Closed-walk bounds for the Kitaev model on the star lattice, K = (3, 2)

Spins 1/2, with their three Pauli matrices Γ, sit on the infinite star lattice (3.12²). Its 2D cell has six sites (A1 to A6), and A6(0,−1) is A6 shifted by (0,−1) cells. Each cell's nine bonds form two symmetry classes:
class 1, K₁ = 3: A1–A2, A1–A3, A2–A3, A4–A5, A4–A6, A5–A6 (making triangles)
class 2, K₂ = 2: A1–A6(0,−1), A2–A4, A3–A5(−1,0) (making dimers)
A site uses a different Γ for each of its bonds in H = Σ K ΓᵢΓⱼ. Bound the ground-state energy per site, e, without assuming a flux sector.

Bounds are rounded outwards (lower ones down, upper ones up). Gaps come from the printed bounds.

Kitaev's mapping turns H into free Majorana fermions with conserved bond signs uᵢⱼ = −uⱼᵢ = ±1. For the best signs, e = −⟨|ε|⟩/2, averaged over the eigenvalues ε of Mᵢⱼ = iKuᵢⱼ. Row sums show |ε| ≤ 8. The moments μₙ = ⟨εⁿ⟩ count closed walks, and odd loops cancel against their reverses. Let w₁, w₂, w₃, w₄, w₅, w₆, w₇ be the mean product of iu around these loops, from −1 (π flux) to 1:
w₁: A1–A2–A4–A5–A3(1,0)–A1(1,0)–A6(1,−1)–A4(1,−1)–A2(1,−1)–A3(1,−1)–A5(0,−1)–A6(0,−1), one dodecagon a cell
w₂: A1–A3–A2–A4–A5–A3(1,0)–A2(1,0)–A1(1,0)–A6(1,−1)–A4(1,−1)–A2(1,−1)–A3(1,−1)–A5(0,−1)–A6(0,−1), six 14-site loops a cell
w₃: A1–A3–A2–A4–A6–A5–A3(1,0)–A1(1,0)–A6(1,−1)–A4(1,−1)–A2(1,−1)–A3(1,−1)–A5(0,−1)–A6(0,−1), six 14-site loops a cell
w₄: A1–A2–A4–A5–A3(1,0)–A2(1,0)–A1(1,0)–A6(1,−1)–A4(1,−1)–A2(1,−1)–A3(1,−1)–A5(0,−1)–A4(0,−1)–A6(0,−1), three 14-site loops a cell
w₅: A1–A3–A2–A4–A6–A5–A3(1,0)–A2(1,0)–A1(1,0)–A6(1,−1)–A4(1,−1)–A2(1,−1)–A1(1,−1)–A3(1,−1)–A5(0,−1)–A6(0,−1), six 16-site loops a cell
w₆: A1–A3–A2–A4–A6–A5–A3(1,0)–A2(1,0)–A1(1,0)–A6(1,−1)–A4(1,−1)–A2(1,−1)–A3(1,−1)–A5(0,−1)–A4(0,−1)–A6(0,−1), six 16-site loops a cell
w₇: A1–A3–A2–A4–A6–A5–A3(1,0)–A1(1,0)–A6(1,−1)–A5(1,−1)–A4(1,−1)–A2(1,−1)–A1(1,−1)–A3(1,−1)–A5(0,−1)–A6(0,−1), three 16-site loops a cell
With ΣK² = 22 at A1,
  μ₂ = 22
  μ₄ = 790
  μ₆ = 31330
  μ₈ = 1311286
  μ₁₀ = 56830642
  μ₁₂ = 2522782630 + 186624w₁
  μ₁₄ = 113946220354 + 40497408w₁ + 11757312w₂ + 11757312w₃ + 5878656w₄
  μ₁₆ = 5214296822038 + 5182921728w₁ + 2606764032w₂ + 2606764032w₃ + 1303382016w₄ + 120932352w₅ + 120932352w₆ + 60466176w₇

Cauchy–Schwarz gives e ≥ −√μ₂/2 ≥ −2.3453. An even polynomial that touches t = |ε| from above at 5/2 and 13/2 uses more:
  1643525 + 386364t² − 7248t⁴ + 64t⁶ − 1516320t = (2t − 5)²(2t − 13)²(389 + 72t + 4t²) ≥ 0.
Averaging gives 1516320⟨|ε|⟩ ≤ 6422733 for any flux. So e ≥ −26431/12480 > −2.1179.

For a trial sector, take u = 1 along each bond as listed, but −1 on A1–A6(0,−1), repeated in every cell. Then w₁ = −1, w₂ = 1, w₃ = 1, w₄ = 1, w₅ = −1, w₆ = −1 and w₇ = −1, and this sector has μ₄ = 790 and μ₆ = 31330. Hölder's inequality gives e ≤ −√(μ₂³/μ₄)/2 ≤ −1.8356, and polynomials under |ε| of degree 8, 12, 16, 20 and 60 give −1.9369, −1.9684, −2.0011, −2.0216 and −2.0411. An uncertified band sum is −2.0414.

Any even polynomial above |ε| on [0, 8] bounds e from below once every loop is given its worst flux. A linear program picks one of each degree, and Sturm's theorem checks it. The last two columns describe the uncertified optimum.
degree | loop types | e ≥ | relative gap to −2.0411 | touches at t | w₁, w₂, w₃, w₄
2 | 0 | −2.3453 | 15% | 4.7 | –
4 | 0 | −2.2258 | 9.0% | 3.8, 8.0 | –
6 | 0 | −2.1159 | 3.7% | 2.3, 6.3 | –
8 | 0 | −2.0931 | 2.5% | 1.9, 6.1, 8.0 | –
10 | 0 | −2.0595 | 0.90% | 1.3, 5.0, 6.8 | –
12 | 1 | −2.0535 | 0.61% | 1.2, 4.8, 6.6, 8.0 | −1
14 | 4 | −2.0476 | 0.32% | 1.1, 4.5, 6.1, 7.0 | 0.81, 1, 1, 1
16 | 7 | −2.0465 | 0.26% | 1.1, 4.3, 5.9, 6.9, 8.0 | 1, 1, 1, 1
18 | 8 | −2.0445 | 0.17% | 1.0, 3.7, 5.0, 6.4, 7.0 | −1, 1, 1, 1
20 | 9 | −2.0441 | 0.15% | 1.0, 3.5, 4.9, 6.3, 7.0, 8.0 | −1, 1, 1, 1

The best lower bound is the table's entry for degree 20, from a separate polynomial that isn't printed. So −2.0441 ≤ e ≤ −2.0411. The 0.003 between the bounds is too wide for this energy argument to fix the sign of w₁, w₂ or w₃. Only w₁, w₂ and w₃ were tested in this way.